An electron in a tetragonal nanocrystal with 16 facets

In nm, the crystal is cut out by x + 2z ≤ 9 and x + y + 2z ≤ 11, with their images under all sign changes and the exchange of x and y. Bound the lowest eigenvalue λ of the continuum −∇² with hard walls, and the confinement energy 38.1λ/m meV for an effective mass of m = 0.067 electron masses.

Bounds are rounded outwards (lower ones down, upper ones up). Gaps, percentages and energies in meV come from the printed bounds.

facet | copies | corners | area | distance from (0, 0, 0) | copies×area/distance
x + 2z = 9 | 8 | (2, −2, 7/2), (9, −2, 0), (9, 2, 0), (2, 2, 7/2), (0, 0, 9/2) | 16√5 | 9√5/5 | 640/9
x + y + 2z = 11 | 8 | (2, 2, 7/2), (9, 2, 0), (2, 9, 0) | 49√6/4 | 11√6/6 | 588/11

The volume is 384 + 1078/3 = 2230/3, and a ball of that volume has a lower level (Faber–Krahn), so λ ≥ 0.3125. A trial state that is constant on scaled copies of the surface gives λ ≤ π²Σ(area/distance)/(3×volume) ≈ π²×124.57/(3×743.33), at most 0.5514.

The section at height z or −z has the area S = 226 − 88z + 8z² for 0 ≤ z ≤ 7/2 and 324 − 144z + 16z² for 7/2 ≤ z ≤ 9/2. By Faber–Krahn in the plane it costs at least V = (2.4048255…)²π/S, so the lowest level of −f″ + Vf is a lower bound. With each slab's least V, integrate −f″ + Vf = 0.294f downwards from f(9/2) = 0:

down to z | largest S | V ≥ | −f′/f
4.25 | 1.000 | 18.1 | 5.38
4 | 4.000 | 4.54 | 2.84
3.75 | 9.000 | 2.01 | 1.93
3.5 | 16.00 | 1.13 | 1.45
3.25 | 24.50 | 0.741 | 1.15
3 | 34.00 | 0.534 | 0.939
2.75 | 44.50 | 0.408 | 0.784
2.5 | 56.00 | 0.324 | 0.662
2.25 | 68.50 | 0.265 | 0.562
2 | 82.00 | 0.221 | 0.476
1.75 | 96.50 | 0.188 | 0.402
1.5 | 112.0 | 0.162 | 0.335
1.25 | 128.5 | 0.141 | 0.274
1 | 146.0 | 0.124 | 0.216
0.75 | 164.5 | 0.110 | 0.161
0.5 | 184.0 | 0.0987 | 0.108
0.25 | 204.5 | 0.0888 | 0.055
0 | 226.0 | 0.0803 | 0.0012

With no node and f still growing at the middle, λ ≥ 0.294. Among states even under x → −x, y → −y and z → −z, Liu's Crouzeix–Raviart bound (12376 faces) puts the first two levels above 0.383 and 0.889. Given the second, Lehmann–Goerisch turns each Ritz upper bound into a lower one, here with polynomials on 58 tetrahedra:

degree | functions | lower | upper | gap/upper | time
2 | 78 | 0.397 | 0.417 | 4.8% | 10 ms
3 | 262 | 0.40560 | 0.40655 | 0.23% | 20 ms
4 | 620 | 0.40597 | 0.40615 | 0.044% | 70 ms
6 | 2090 | 0.406051 | 0.406080 | 0.0071% | 0.3 s

With 0.406051 ≤ λ ≤ 0.406080, the energy is 230.903 to 230.921 meV, of which Faber–Krahn proves 77% and the slices 72%. The lowest level that is odd under x → −x lies in [0.69952, 0.69982], by the same method, so it is 166.86 to 167.06 meV higher. The lowest level that is odd under z → −z lies in [1.0582, 1.0600], by the same method, so it is 370.8 to 371.9 meV higher.